Density-matrix bounds for FSC as C–S–F bends, (7e, 7o)

The model geometry is Cs, with these bond lengths in Å: C–S 1.59; S–F 1.67. Angle: F–S–C 113°. From there the angle C–S–F is set to θ = 90°, 105°, 120°, 135°, 150°, 165° and 180°. At each point H is the Coulomb Hamiltonian of 7 electrons in the 7 natural orbitals of a ²A′ CASSCF/cc-pVDZ solution, with 12 inner orbitals (9 a′, 3 a″) kept full. This finite model is defined by its integrals in double precision, and its lower bounds say nothing about the continuum.

Orbitals at 120° (Cs labels; main atomic weights):
1 (a′): σ(C–S); S 3p 49%, C 2s 27%
2 (a′): σ(S–F); F 2p 45%, S 3p 30%
3 (a′): nonbonding; C 2s 40%, C 2p 33%
4 (a′): mixed; C 2p 75%, F 2p 9%
5 (a′): σ*(S–F); S 3p 44%, C 2p 22%
6 (a″): π*(C–S); C 2p 75%, S 3p 17%
7 (a′): σ*(C–S); S 3p 36%, C 2p 30%, non-valence 13%

E(θ) is H's lowest doublet eigenvalue, in millihartree (mEh) from −534.666 hartree. The correlation energy will mean its depth below Φ, the high-spin determinant of these orbitals with most weight in that state. How do the lower bounds hold up along this path, and what do they prove about its shape?

Energy bounds are rounded outwards (lower ones down, upper ones up). The gaps and percentages that follow come from the printed numbers.

⟨H⟩ is linear in the one- and two-electron density matrices (the moments), so its minimum under conditions that every state obeys is a lower bound, here certified in interval arithmetic. The minimizing moments are called the optimum. With annihilators a, occupations n = a†a and their total N, ⟨B†B⟩ ≥ 0 for any linear combination B of monomials aa (D), a†a† (Q) or a†a (G). For aaa (T1) or a†aa (T2), the three-electron terms cancel in ⟨B†B + BB†⟩ ≥ 0. With S_z = S = 1/2, the sum rules are ⟨X(N↑ − 4)⟩ = ⟨X(N↓ − 3)⟩ = ⟨XS₊⟩ = 0 for X = 1 or a†a.

Full CI gives the trial state Ψ (²A′), which is numerically exact, so the gaps below are the lower bounds' own slack.
θ | natural occupations | weight of Φ | correlation energy | E ≤
90° | 1.99 1.96 1.95 1.00 0.04 0.04 0.02 | 0.95 | 66.3 | −60.261
105° | 1.99 1.96 1.95 1.00 0.04 0.04 0.02 | 0.95 | 65.9 | −71.285
120° | 1.98 1.96 1.95 1.00 0.05 0.04 0.02 | 0.94 | 67.7 | −67.472
135° | 1.98 1.97 1.94 1.00 0.06 0.03 0.02 | 0.94 | 73.0 | −54.856
150° | 1.98 1.96 1.93 1.00 0.08 0.03 0.02 | 0.92 | 82.3 | −38.141
165° | 1.98 1.95 1.92 1.01 0.09 0.03 0.03 | 0.91 | 88.8 | −23.423
180° | 1.98 1.94 1.92 1.01 0.09 0.03 0.03 | 0.91 | 88.7 | −17.603

Lower bounds, with each gap as a share of the correlation energy:
θ | DQ | DQG | DQG+T1 | DQG+T1+T2
90° | −285 (339%) | −67.97 (12%) | −62.31 (3.1%) | −60.342 (0.12%)
105° | −315 (370%) | −78.92 (12%) | −73.37 (3.2%) | −71.364 (0.12%)
120° | −335 (395%) | −75.38 (12%) | −69.76 (3.4%) | −67.562 (0.13%)
135° | −357 (414%) | −63.61 (12%) | −57.61 (3.8%) | −54.975 (0.16%)
150° | −387 (424%) | −48.29 (12%) | −41.71 (4.3%) | −38.317 (0.21%)
165° | −407 (432%) | −35.29 (13%) | −27.83 (5.0%) | −23.677 (0.29%)
180° | −409 (441%) | −30.41 (14%) | −22.22 (5.2%) | −17.903 (0.34%)
mean seconds | 0.4 | 0.7 | 1.2 | 9.9

Next is the DQG optimum, uncertified. An eigenvalue is the least value of a condition's mean square over B with coefficients of norm 1 (– if above −10⁻⁵).
θ | DQG gap | largest difference from Ψ's occupations | T1 eigenvalue | T2 eigenvalue | gap closed by T1
90° | 7.709 | 0.014 | −0.0072 | −0.012 | 73%
105° | 7.635 | 0.013 | −0.0068 | −0.013 | 73%
120° | 7.908 | 0.013 | −0.0070 | −0.014 | 71%
135° | 8.754 | 0.013 | −0.0087 | −0.015 | 69%
150° | 10.149 | 0.014 | −0.0099 | −0.017 | 65%
165° | 11.867 | 0.018 | −0.012 | −0.020 | 63%
180° | 12.807 | 0.024 | −0.012 | −0.020 | 64%

At 120°, Ψ has the leading weights |2221000⟩ 0.945, |2201020⟩ 0.010, |2021200⟩ 0.0063 (digits are occupations of that point's natural orbitals, in order). The DQG optimum violates T2, for example on orbitals 3 [nonbonding], 4 [mixed], 5 [σ*(S–F)] and 7 [σ*(C–S)]. Take B₁ = a†₅↓a₄↑a₃↑, B₂ = a†₄↓a₇↑a₄↑ and B₃ = a†₅↓a₇↑a₅↑ (braces are anticommutators).
rounded mean of | Ψ | DQG
{B₁†, B₁} = n₃↑n₄↑(1−n₅↓) + (1−n₃↑)(1−n₄↑)n₅↓ = n₅↓ + n₃↑n₄↑ − n₃↑n₅↓ − n₄↑n₅↓ | 0.9568 | 0.9628
{B₂†, B₂} = n₄↑(1−n₄↓)n₇↑ + (1−n₄↑)n₄↓(1−n₇↑) | 0.0102 | 0.0087
{B₃†, B₃} = n₅↑(1−n₅↓)n₇↑ + (1−n₅↑)n₅↓(1−n₇↑) | 0.0028 | 0.0011
{B₁†, B₂} = −[n₄↑ + (1−n₄↑)]a†₃↑a†₄↓a₇↑a₅↓ = −a†₃↑a†₄↓a₇↑a₅↓ | 0.0001 | 0.0005
{B₁†, B₃} = [(1−n₅↓) + n₅↓]a†₃↑a†₄↑a₇↑a₅↑ = a†₃↑a†₄↑a₇↑a₅↑ | 0.0211 | 0.0342
{B₂†, B₃} = [n₇↑ + (1−n₇↑)]a†₄↑a†₅↓a₅↑a₄↓ = a†₄↑a†₅↓a₅↑a₄↓ | −0.0019 | −0.0029
For B = B₁ − 5B₂ − 18B₃, the last column gives ⟨B†B + BB†⟩ = 0.9628 + 25×0.0087 + 324×0.0011 − 10×0.0005 − 36×0.0342 − 180×0.0029 = −0.2215, against 1.0164 in Ψ. Alone, this 3×3 block gives E ≥ −75.36, closing 0.3% of the gap.

That optimum also violates T1, for example on orbitals 2 [σ(S–F)], 3 [nonbonding] and 6 [π*(C–S)]. For B = a₆↑a₃↓a₂↓, {B†, B} = n₂↓n₃↓n₆↑ + (1−n₂↓)(1−n₃↓)(1−n₆↑) = 1 − n₂↓ − n₃↓ − n₆↑ + n₂↓n₃↓ + n₂↓n₆↑ + n₃↓n₆↑ has the mean 0.0009 in Ψ, but −0.0016 in that optimum. Alone, this inequality gains next to nothing.

At 180°, where the DQG gap is largest in mEh, Ψ has the leading weights |2221000⟩ 0.914, |2201200⟩ 0.025, |2112100⟩ 0.013. The DQG optimum violates T2, for example on orbitals 2, 4 [σ*(C–S, S–F)], 6 [π*(C–S)] and 7 [σ*(C–S, S–F)]. Take B₁ = a†₄↑a₆↑a₄↓ and B₂ = a†₇↑a₆↑a₂↓.
rounded mean of | Ψ | DQG
{B₁†, B₁} = (1−n₄↑)n₄↓n₆↑ + n₄↑(1−n₄↓)(1−n₆↑) = n₄↑ − n₄↑n₄↓ − n₄↑n₆↑ + n₄↓n₆↑ | 0.955 | 0.946
{B₂†, B₂} = n₂↓n₆↑(1−n₇↑) + (1−n₂↓)(1−n₆↑)n₇↑ | 0.008 | 0.000
{B₁†, B₂} = −[n₆↑ + (1−n₆↑)]a†₄↓a†₇↑a₄↑a₂↓ = −a†₄↓a†₇↑a₄↑a₂↓ | 0.069 | 0.073
In the last column B₂ has a mean square of about zero, which by Cauchy–Schwarz leaves no room for such a cross term. For B = B₁ − 9B₂, ⟨B†B + BB†⟩ = 0.946 + 81×0.000 − 18×0.073 = −0.368, against 0.361 in Ψ. Alone, this 2×2 block gives E ≥ −30.29, closing 0.9% of the gap.

That optimum also violates T1, for example on orbitals 2, 4 [σ*(C–S, S–F)], 6 [π*(C–S)] and 7 [σ*(C–S, S–F)]. Take B₁ = a₇↑a₆↑a₄↓ and B₂ = a₆↑a₄↑a₂↓.
rounded mean of | Ψ | DQG
{B₁†, B₁} = n₄↓n₆↑n₇↑ + (1−n₄↓)(1−n₆↑)(1−n₇↑) = 1 − n₄↓ − n₆↑ − n₇↑ + n₄↓n₆↑ + n₄↓n₇↑ + n₆↑n₇↑ | 0.949 | 0.948
{B₂†, B₂} = n₂↓n₄↑n₆↑ + (1−n₂↓)(1−n₄↑)(1−n₆↑) | 0.007 | 0.000
{B₁†, B₂} = −[n₆↑ + (1−n₆↑)]a†₄↓a†₇↑a₄↑a₂↓ = −a†₄↓a†₇↑a₄↑a₂↓ | 0.069 | 0.073
In the last column B₂ has a mean square of about zero, which by Cauchy–Schwarz leaves no room for such a cross term. For B = B₁ − 9B₂, ⟨B†B + BB†⟩ = 0.948 + 81×0.000 − 18×0.073 = −0.366, against 0.274 in Ψ. Alone, this 2×2 block gives E ≥ −30.35, closing 0.5% of the gap.

One point's lower bound and another's upper bound enclose E(180°) − E(105°), which the trial energies put at 53.682.
conditions | at least | at most | width over that
DQG | −30.41 − (−71.285) = 40.875 | −17.603 − (−78.92) = 61.317 | 38%
DQG+T1 | −22.22 − (−71.285) = 49.065 | −17.603 − (−73.37) = 55.767 | 12%
DQG+T1+T2 | −17.903 − (−71.285) = 53.382 | −17.603 − (−71.364) = 53.761 | 0.71%
DQG+T1 proves that 105° is the lowest of these points in this orbital space, whereas DQG cannot rule out 120°.